Weighted clusters for the spin-1/2 ring-exchange model on a six-coordinated tetragonal net, J = (1, 1, 1), K = −0.2

Spins 1/2 sit on an infinite six-coordinated tetragonal net. Its 3D cell has eight sites (A1 to A8), and A8(0,0,1) is A8 shifted by (0,0,1) cells. Each cell's 24 bonds form three symmetry classes:
class 1, J₁ = 1: A1–A2, A1–A5, A2–A6, A3–A4, A3–A7, A4–A8(0,0,1), A5–A6, A7–A8(0,0,1) (making squares)
class 2, J₂ = 1: A1–A2(1,0,0), A1–A5(0,1,0), A2–A6(0,1,0), A3–A4(1,0,0), A3–A7(0,−1,0), A4–A8(0,−1,1), A5–A6(1,0,0), A7–A8(1,0,1) (making squares)
class 3, J₃ = 1: A1–A3, A1–A3(0,0,−1), A2–A7, A2–A7(0,0,−1), A4–A5, A4–A5(0,0,1), A6–A8, A6–A8(0,0,1) (making chains)
H = Σ J Sᵢ·Sⱼ + K Σ R counts each bond once, with K = −0.2 and ħ = 1. Each cell has a term R on the rings A1–A2–A6(0,1,0)–A5(0,1,0), A1–A2(1,0,0)–A6(1,0,0)–A5, A3–A4–A8(0,−1,1)–A7(0,−1,0) and A3–A4(1,0,0)–A8(1,0,1)–A7. It is the cyclic permutation of the four spins plus its inverse. Bound the ground-state energy per site, e.

Bounds are rounded outwards (lower ones down, upper ones up). Unless stated otherwise, gaps and percentages come from the printed numbers.

Let c₁, c₂, c₃ be the means of ⟨S·S⟩ over each class and r that of ⟨R⟩ over the rings. Then e = c₁ + c₂ + c₃ − 0.1 r. One bond has S·S = −3/4, 1/4 at total spin 0, 1, with levels −0.75, 0.25. R lies between −2 and 2. Term by term, e ≥ −3 × 0.75 − (1/2) × 0.4 = −2.4500.

Any state bounds e from above. These repeat a unit along the given cell vectors, perhaps with commuting or disjoint gates on top, so that interval arithmetic can evaluate them on the infinite lattice.
optimized unit | repeated by | e ≤
eight unentangled spins | (1,0,0) (0,1,0) (0,0,1) | −0.75 + 10⁻⁶
one 16-site cluster | (1,0,0) (0,2,0) (0,0,1) | −0.8451
one 16-site cluster joined by four 4-site gates | (1,0,0) (0,1,0) (0,0,2) | −0.8956

For Anderson's cluster bound, spread one cell's total couplings, 8 for c₁, 8 for c₂, 8 for c₃ and −0.8 for r, over the matching terms in a cluster, to make an operator W. Averaged over its symmetry copies, ⟨W⟩ = 8e in the ground state, so e ≥ λ/8 for its lowest eigenvalue λ. The weights can be tuned, and other terms added with weights that cancel over equivalent places, since neither changes that average. These are five of 38 clusters tried with tuned weights, each the best trade-off of bound and simplicity in its size range, except III, picked as a weaker contrast:
I, A1 with five of its six neighbours and two further sites: A1, A5, A2, A2(1,0,0), A6, A3, A3(0,0,−1), A6(1,0,0)
II, A1 with its six neighbours and three further sites: A1, A5, A2, A2(1,0,0), A5(0,1,0), A6, A6(1,0,0), A3, A3(0,0,−1), A6(0,1,0)
III, a square with six of its 16 neighbours: A1, A2, A6(0,1,0), A5(0,1,0), A6, A1(0,1,0), A7, A4(0,1,0), A7(0,0,−1), A4(0,1,−1)
IV, A1 with its six neighbours and six further sites: A1, A5, A2, A2(1,0,0), A5(0,1,0), A6, A6(1,0,0), A3, A3(0,0,−1), A6(0,1,0), A7, A7(0,0,−1), A1(−1,0,0)
V, A1 with its six neighbours and seven further sites: A1, A5, A2, A2(1,0,0), A5(0,1,0), A6, A6(1,0,0), A3, A3(0,0,−1), A6(0,1,0), A6(1,1,0), A7, A7(0,0,−1), A1(−1,0,0)

The table has certified lower bounds on e, with the number of free weights in brackets. The gap is from a row's best bound to the best trial state's energy, relative to 0.8706, that state's depth below the infinite-temperature energy −0.025.
cluster | sites | bonds by class | equal weights | tuned weights | added pair terms | added four-site terms | gap | seconds
I | 8 | 5+2+2 | −1.3066 | −1.1679 (5) | −1.1674 (6) | −1.1659 (7) | 31% | 0.2
II | 10 | 6+4+2 | −1.1935 | −1.0289 (9) | −1.0260 (16) | −1.0252 (59) | 15% | 2
III | 10 | 4+2+4 | −1.1695 | −1.1653 (1) | −1.1603 (2) | none free | 30% | 0.2
IV | 13 | 8+5+4 | −1.1561 | −1.0275 (12) | −1.0167 (32) | not run | 14% | 8
V | 14 | 8+7+4 | −1.1431 | −1.0244 (14) | −1.0059 (39) | not run | 13% | 9
On V, tuned weights close 48% of the gap from −1.1431 and added pair terms 7.5%.

Number the sites of V from 1 to 14. Each row's terms share its weight evenly.
for | terms | equal weight | mean in a ground state of that W | tuned weight
c₁ | 1–2 | 1 | −0.268 | 3.07
c₁ | 1–3 | 1 | −0.247 | 4.01
c₁ | 2–6 | 1 | −0.388 | 0.14
c₁ | 3–6 | 1 | −0.258 | 1.02
c₁ | 4–7 | 1 | −0.418 | −0.06
c₁ | 5–10 | 1 | −0.460 | −0.25
c₁ | 8–12, 9–13 | 2 | −0.493 | 0.07
c₂ | 1–4 | 8/7 | −0.298 | 3.12
c₂ | 1–5 | 8/7 | −0.256 | 2.97
c₂ | 2–7 | 8/7 | −0.478 | −0.07
c₂ | 3–10 | 8/7 | −0.298 | 0.66
c₂ | 3–14 | 8/7 | −0.271 | 1.02
c₂ | 4–11 | 8/7 | −0.404 | 0.18
c₂ | 5–11 | 8/7 | −0.431 | 0.12
c₃ | 1–8, 1–9 | 4 | −0.343 | 6.18
c₃ | 3–12, 3–13 | 4 | −0.372 | 1.82
r | 1–4–7–2 | −0.4 | 0.744 | −0.35
r | 1–3–10–5 | −0.4 | 0.442 | −0.45
Equal weights let c₁ be −0.493 on 8–12 but −0.247 on the equivalent 1–3. Tuning gives these two terms the weights 0.035 and 4.0, and both means become −0.331 in a mixture of the tuned W's lowest states. For total Sᶻ = 0, 1, 2, 3, 4, W's lowest levels are −8.1945, −8.1945, −8.0542, −7.8284, −7.4960, and no other sector goes below the least of them. With these rounded weights, interval Cholesky factorization proves W ≥ −8.1946, so e ≥ −1.0244.

That optimum still tells apart operators that the lattice makes equivalent. Added terms equalize the sets (a), (b) and (c) in turn, each the best of up to four tried, using six of the 25 further free weights.
set | added terms | mean just before its turn | weight
(a) | S·S on 2–14 | −0.293 | −0.17
(a) | S·S on 3–7 | −0.189 | 0.46
(a) | S·S on 5–6 | −0.294 | −0.29
(b) | S·S on 3–11 | −0.189 | 0.56
(b) | S·S on 5–7 | −0.269 | −0.32
(b) | S·S on 5–14 | −0.300 | −0.24
(c) | S·S on 1–7 | 0.205 | −1.24
(c) | S·S on 3–5 | 0.224 | 0.13
(c) | S·S on 6–14 | 0.243 | 1.11
The 18 earlier weights are now 1.76, 4.23, −0.03, 2.5, −0.22, −0.4, 0.16, 1.84, 1.72, −0.27, 1.99, 2.65, 0.12, −0.05, 3.65, 4.35, −0.29, −0.51. With this rounding, W ≥ −8.1071, so e ≥ −1.0134, a gain of 0.011. With unrounded weights, the three steps bring 37%, 29% and 34% of the gain. The table's −1.0059 comes from a separate certificate, with all 39 free weights tuned to seven decimals.

The best lower bound is the table's entry for V with added pair terms, whose certificate isn't printed. So −1.0059 ≤ e ≤ −0.8956, which is 0.1456 to 0.2559 below the unentangled state's −0.75. Diagonalizing 16 sites with periods (1,1,0) (1,0,−1) (1,−1,0) gives an uncertified −1.0002.
uncertified mean | optimum of cluster V | best trial state | difference × coefficient in e
c₁ | −0.3252 | −0.3124 | 0.0128
c₂ | −0.3306 | −0.3059 | 0.0247
c₃ | −0.3053 | −0.2649 | 0.0404
r | 0.4481 | 0.1252 | 0.0323
The last column adds up to 0.1102, which differs from cluster V's gap of 0.1103 owing to rounding.

Retuning cluster IV, without added terms, at other values of K gives these bounds, beside its uncertified means:
K | e ≥ | c₁ | c₂ | c₃ | r
−0.8 | −1.2572 | −0.31 | −0.31 | −0.23 | 1.03
−0.6 | −1.1620 | −0.32 | −0.32 | −0.26 | 0.87
−0.4 | −1.0843 | −0.33 | −0.33 | −0.29 | 0.68
0 | −0.9962 | −0.33 | −0.33 | −0.34 | 0.15
0.2 | −0.9998 | −0.31 | −0.32 | −0.35 | −0.23
0.6 | −1.1164 | −0.27 | −0.27 | −0.30 | −0.90
Used as a trial state at another K, the original ground state has energy e + (0.5 r)(K + 0.2), which can't be below that row's bound. Since e ≤ −0.8956, K = 0.2 gives r ≥ (−0.9998 + 0.8956)/0.2 ≥ −0.521 and K = −0.8 gives r ≤ (−1.2572 + 0.8956)/(−0.3) ≤ 1.206.